A one-dimensional complex A₂B with contact forces

The real line holds two bosons A of mass 5 and charge −1 and one particle B of mass 1 and charge 3. H = Σpᵢ²/2mᵢ + Σgᵢⱼδ(xᵢ − xⱼ) over three pairs (ħ = 1), with the charges' products g(AA) = 1 and g(AB) = −3. Is A₂B stable, and where is the bottom E of its spectrum?

Decimal bounds, including those on the margin of stability, are rounded outwards (lower ones down, upper ones up). Percentages come from the printed bounds.

A pair of reduced mass μ has the cusp exp(−κ|x|), with κ = −μg: κ(AA) = −1 × 5/2 = −5/2 and κ(AB) = 3 × 5/6 = 5/2. So AB is bound at −½ × 5/2 × 3 = −15/4.

Hall–Post: the internal kinetic energy is the sum of the pairs' relative ones with weights (mᵢ + mⱼ)/11, and each weight divides that pair's energy. Dropping the AA repulsion leaves E ≥ −2 × (15/4)/(6/11) = −55/4 = −13.7500.

Barta: E is at least the least Hψ/ψ of any positive ψ. The product ψ of the three cusps cancels every δ, and decays in each gap at the rate a = Σκ of the pairs spanning it. With vᵢ = −∂ᵢ ln ψ/mᵢ, the two orderings up to reflection have
ordering | a | v | Hψ/ψ = −Σ½mv²
AAB | 0, 5 | 0, −1, 5 | −5/2 − 25/2 = −15
ABA | 0, 0 | 0, 0, 0 | 0
The least value, in AAB, proves E ≥ −15. The rate between A and AB is 0, so ψ is not normalizable and is no trial state.

The v need not be a gradient. Squaring ∂ᵢ + mᵢvᵢ proves E ≥ −max Σ½mv² whenever the separation speeds of two neighbours, before and after their exchange, add up to at least −2g: −2 for AA and 6 for AB. The optimum rounds to this, with v reversed and negated in mirror images.
ordering | v | Σ½mv²
AAB | 0, −0.78, 3.88 | 9.0482
ABA | −1.34, 0, 1.34 | 8.978
In AAB, for instance, AA has 2 × (−0.78) = −1.56 and AB has 4.66 + 1.34 = 6 with ABA. Hence E ≥ −9.0482.

For an upper bound, let the rate in a gap depend freely on the two groups that it separates: a = 2.9 for A–AB and 4.3 for B–A₂.
ordering | probability | v | Σ½mv² | contacts Σga
AAB | 0.5743 | −0.58, −0.28, 4.3 | 10.28 | 2.9 − 12.9 = −10
ABA | 0.4257 | −0.58, 0, 0.58 | 1.682 | −8.7 − 8.7 = −17.4
The unrounded entries give E ≤ −6.5298, and sums of 3, 8 and 24 such functions, with identical particles told apart and then symmetrized, give −6.9493, −7.0657 and −7.0774 (0.83 s).

Against E ≤ −7.0774, relative gaps are 94% for Hall–Post, 112% for Barta and 28% for the unrounded v, whose bound is −9.0325 (7 ms). Dropping the AA repulsion lowers that to −9.661. Uncertified, the optimum's multipliers (and the trial state) give probability 0.776 (0.625) to AAB and 0.224 (0.375) to ABA, while ⟨δ⟩ is under 0.01 (1.29) for AA and 3.01 (2.58) for AB.

Thresholds are −15/4 for A + AB and 0 for B + A₂. So A₂B is stable, by at least 3.3274 and at most 5.2825, against A + AB.